Young-diagram inequalities for the SU(3) dimerized J₁–J₂ chain

For each n ∈ ℤ, the sites aₙ and bₙ have three states (colours), P swaps two sites, and

H = Σₙ [2 P(aₙ, bₙ) + 4 P(bₙ, aₙ₊₁) + 3 [P(aₙ, aₙ₊₁) + P(bₙ, bₙ₊₁)]].

Bound the ground-state energy per cell, e, in exact rationals.

Bounds and percentage ranges are rounded outwards (lower ends down, upper ends up). The gap and percentages come from the printed bounds.

Averaged over n, let x = ⟨P(aₙ, bₙ)⟩, y = ⟨P(bₙ, aₙ₊₁)⟩ and z = ⟨P(aₙ, aₙ₊₁) + P(bₙ, bₙ₊₁)⟩/2, so that e = 2x + 4y + 6z. A block here is two groups of sites, with one coupling inside each and one between them. The sum P(A) of all swaps in a group equals Σ(column − row) over the boxes of its Young diagram, which has at most three rows and is written by row lengths. The swaps across are P(A; B) = P(A ∪ B) − P(A) − P(B), and α⊗β → γ gives the diagrams of A, B and A ∪ B. A block's lowest level, averaged over its images under the lattice's symmetries, is a linear inequality on the means, and a linear program combines these.

Single bonds give x ≥ −1, y ≥ −1 and z ≥ −1, so e ≥ −2 − 4 − 6 = −12. Such blocks of three gain nothing in x, y and z alone.

Blocks of four sites:
- P(a₁, b₂; b₁, a₂) is least for [11]⊗[2] → [211], at −2 + 1 − 1 = −2, tied with [2]⊗[11] → [211] and [2]⊗[2] → [22], so x + z ≥ −1 (the last optimum had −2).
- P(b₁, a₃; a₂, b₂) is least for [11]⊗[2] → [211], at −2 + 1 − 1 = −2, tied with [2]⊗[11] → [211] and [2]⊗[2] → [22], so y + z ≥ −1 (was −2).
Then e = 2(x + z) + 4(y + z) ≥ −2 − 4 = −6. An optimal point is x = −4/5, y = −4/5, z = −1/5. Such blocks of five or six gain nothing in x, y and z alone.

All two-group blocks of up to six among seven consecutive sites (ordered a₁, b₁, a₂, …), with 9 unknowns, stay at −6.

From above, take products of antisymmetrized blocks. A swap is −1 inside one, and between blocks its mean is the chance of equal colours. Periods of 1, 2, 3 and 4 cells were searched.
- Single sites, repeated every three cells: give colour 1 to a₁, b₂, colour 2 to b₁, a₃ and colour 3 to a₂, b₃. Then x = 0, y = 0 and z = 0, so e ≤ 0.
- Pairs, repeated every two cells: antisymmetrize b₁a₂ in colours {1, 2} and b₂a₃ in colours {1, 3}. Then x = 1/4, y = −1 and z = 1/4, so e ≤ −2.
- Up to three sites, repeated every three cells: antisymmetrize a₁b₁a₂ in a singlet and b₂a₃b₃ in a singlet. Then x = (−2×1 + 1/3)/3 = −5/9, y = (−2×1 + 1/3)/3 = −5/9 and z = (−2×1 + 4×1/3)/6 = −1/9, so e ≤ −4.

Numerically, weighted clusters of 9 sites certify e ≥ −5.250 (2 s), and a matrix-product state of bond dimension 32 certifies e ≤ −4.787 (3 s). The gap between the rational bounds −6 and −4 is 2.00, about 23% of the best upper bound's depth below the infinite-temperature energy of 4. By the numerical bounds, the rational lower bound's own error is 37 to 61% of that gap.

The matrix-product state has x = −0.4659, y = −0.5788 and z = −0.2567 (uncertified). Its excess over −6, which includes its own error, is the sum of each inequality's slack times its multiplier:

inequality | slack | multiplier | product
x + z ≥ −1 | 0.2774 | 2 | 0.5548
y + z ≥ −1 | 0.1645 | 4 | 0.6580

These products, from the rounded means, add up to 1.2128.

With coupling J on the z bonds, e = 2x + 4y + 2Jz. Other blocks then matter too:
- 2P(a₁, a₂; b₁) − P(a₁, a₂) is least for [11]⊗[1] → [111], at 2(−3 + 1) − (−1) = −3, tied with [2]⊗[1] → [21], so 2x + 2y − z ≥ −3.

J | optimal x, y, z | e ≥
0 to 1/2 | −1/2, −1, 0 | −5
1/2 to 3 | −4/5, −4/5, −1/5 | −24/5 − (2/5)J
3 to 16 | 0, 0, −1 | −2J